The lowest energy per electron in the attractive Hubbard model on a chain with triangles, pentagons and four sites per cell

Spin-½ electrons move on an infinite one-dimensional lattice with sites A, B, C and D in each cell. Each cell's bonds, with the far end's cell offset in brackets, are of four types:
  α: A–B, A–B(1)
  β: A–D, A–C(1)
  γ: B–C, B–D
  δ: C–D(1)
Coordination numbers are 4 for A and B, and 3 for C and D.

  H = −Σ_bonds t T_ij + Σ_sites U d_i,

with T_ij = Σ_σ (c†_iσ c_jσ + h.c.), n_i = n_i↑ + n_i↓ and d_i = n_i↑ n_i↓. Here t = 1 and U = −4. What is the least x = x_c for which H + xN ≥ 0 at every electron number N? Then −x_c is the infimum of the energy per electron.

Bounds are rounded outwards (lower ones down, upper ones up), and Lanczos's values of Δ up. Percentages come from the printed bounds.

A lower bound on x_c. A pair of energy Δ shows that x_c ≥ −Δ/2. At wave number k the one-electron levels solve ε⁴ − (7 + 2 cos k)ε² + (4 + 6 cos k + 2 cos 2k)ε + 4 − 4 cos k − 4 cos 2k = 0. Apply 2 c†_A↑ c†_A↓ + 2 c†_B↑ c†_B↓ + c†_C↑ c†_C↓ + c†_D↑ c†_D↓, summed over the cells R with phase exp(ikR) at k = 0, to the empty lattice. Lanczos's recursion from this state has the diagonal elements −4, −11/6, −59/26, ≈−0.85554, ≈−1.7437 and squared couplings 14.4, 1313/180, ≈8.9720, ≈7.6480. Numbers marked ≈ are rounded from exact fractions, which the later steps use. Two vectors give Δ = −35/12 − √(169/144 + 14.4) ≤ −6.8630, and further ones −7.4360, −7.6214 and −7.6767.
A larger basis has every configuration, up to translation, that H reaches in a few steps from a pair within one site. With 152 of them, the lowest Δ is about −7.706 at k = 0, −7.656 at π/6, −7.508 at π/3, −7.279 at π/2, −7.000 at 2π/3, −6.755 at 5π/6 and −6.679 at π. At k = 0 the proved bounds are:
steps | configurations | x_c is at least
1 | 18 | 3.4433
2 | 42 | 3.7335
3 | 64 | 3.8192
4 | 88 | 3.8449
6 | 130 | 3.8523
9 | 194 | 3.8534
12 | 258 | 3.8535
One electron at k = 0 has energy at most −3.5615, so x_c ≥ 3.5615, which is no better.

An upper bound. Spread the terms of one cell of H + xN over equivalent places in a cluster operator h, or in several (I, II, …). The whole is then a positive sum of symmetric copies of these, so if the empty state is lowest in each, it is an exact ground state. The table has the least x for which this was proved, with each type of term's total shared equally and with the shares optimized. In equal sharing, each of several clusters counts once for every symmetric copy that it has per cell. The equivalent sites are C ~ D. Sites are named by position, so B1 is site B of cell 1.
row | sites | bonds | equal weights | optimized | excess over 3.8535 | seconds
(a) | B0 C0; A0 B0; A0 D0; C0 D1 | 1γ; 1α; 1β; 1δ | 5.124 | 4.675 | 21% | 0.1
(b) | A0 B0 D0; B0 C0 D1 | 1α 1β 1γ; 1γ 1δ | 5.502 | 4.409 | 14% | 0.2
(c) | A0 B1 C1 D2 | 1α 1β 1γ 1δ | 4.889 | 4.290 | 11% | <0.1
(d) | A0 B0 C0 D0 D1 | 1α 1β 2γ 1δ | 4.748 | 4.255 | 10% | 0.1
(e) | A0 B1 C1 D1 D2 | 1α 1β 2γ 1δ | 4.882 | 4.228 | 9.7% | 0.1
(f) | A0 B0 C0 D0 B1 D1 | 2α 1β 3γ 1δ | 4.516 | 4.152 | 7.7% | 0.4
(g) | A0 C0 A1 B1 C1 D1 | 2α 2β 2γ 1δ | 4.357 | 4.129 | 7.1% | 0.4
(h) | A0 B0 C0 D0 B1 C1 D1 | 2α 2β 4γ 1δ | 4.136 | 4.099 | 6.4% | 0.7
(i) | A0 C0 A1 B1 C1 D1 D2 | 2α 2β 2γ 2δ | 4.661 | 4.096 | 6.3% | 0.9

Row (a), with sites numbered from 1 as listed, has bonds γ 12 in I, α 12 in II, β 12 in III and δ 12 in IV. At x = 4.68, take
  h on I = −2 T_12 − 0.4 d_1 − 3.83 d_2 + 1.54 n_1 + 3.702 n_2.
  h on II = −2 T_12 − 3.018 d_1 − 3.6 d_2 + 2.849 n_1 + 3.14 n_2.
  h on III = −2 T_12 − 0.982 d_1 − 3.248 d_2 + 1.831 n_1 + 3.411 n_2.
  h on IV = −T_12 − 0.922(d_1 + d_2)/2 + 2.247(n_1 + n_2)/2.
With 1, 2, … electrons the lowest levels are all positive: about 0.35, 0.007, 3.65, 6.25 on I; 0.99, 0.006, 3.67, 5.36 on II; 0.47, 0.007, 3.72, 6.25 on III; 0.12, 0.003, 1.91, 3.57 on IV. So x_c ≤ 4.68. The table's 4.675 has a separate certificate, not shown, with less rounded coefficients.

Row (b) has bonds α 12, β 13, γ 23 in I and γ 12, δ 23 in II. At x = 4.41, take
  h on I = −2 T_12 − 2 T_13 − 1.7 T_23 − 4 d_1 − 4.14 d_2 − 5.617 d_3 + 4.41 n_1 + 4.314 n_2 + 5.848 n_3.
  h on II = −0.3 T_12 − T_23 + 0.14 d_1 − 1.576 d_2 − 0.807 d_3 + 0.096 n_1 + 1.807 n_2 + 1.165 n_3.
The levels are all positive: about 0.96, 0.001, 4.83, 7.34, 12.95, 15.39 on I; 0.001, 0.002, 0.26, 0.53, 2.56, 3.89 on II. So x_c ≤ 4.41. The table's 4.409 has a separate certificate.

Row (f) has bonds α 12 15, β 14, γ 23 24 56, δ 36. At x = 4.16, take
  h = −1.402 T_12 − 0.598 T_15 − 2 T_14 − 1.351 T_23 − 0.78 T_24 + 0.131 T_56 − T_36 − 4 d_1 − 4.244 d_2 + 0.244 d_5 − 3.227 d_3 − 4.951 d_4 + 0.178 d_6 + 4.16 n_1 + 3.966 n_2 + 0.194 n_5 + 3.219 n_3 + 4.564 n_4 + 0.537 n_6.
The levels are all positive: about 0.004, 0.01, 0.02, 0.09, 0.75, 1.39, 3.43, 4.76, 8.36, 10.37, 14.93, 17.28. So x_c ≤ 4.16. The table's 4.152 has a separate certificate.

Row (g) has bonds α 14 34, β 15 36, γ 45 46, δ 26. At x = 4.13, take
  h = −0.883 T_14 − 1.117 T_34 − 0.085 T_15 − 1.915 T_36 − 0.594 T_45 − 1.406 T_46 − T_26 − 0.823 d_1 − 3.177 d_3 − 4 d_4 − 0.346 d_2 − 0.637 d_5 − 7.017 d_6 + 0.97 n_1 + 3.16 n_3 + 4.13 n_4 + 0.744 n_2 + 0.824 n_5 + 6.692 n_6.
The levels are all positive: about 0.26, 0.002, 0.51, 0.77, 1.51, 1.85, 2.85, 3.33, 7.09, 8.90, 14.90, 17.04. So x_c ≤ 4.13. The table's 4.129 has a separate certificate.

Row (i) is best, and equal weights reach only 4.136. Result: 3.8535 ≤ x_c ≤ 4.096. So no larger complex can lie more than 0.2425 per electron below the best of the trial states. The upper bound comes from row (i), by a separate certificate that is not shown.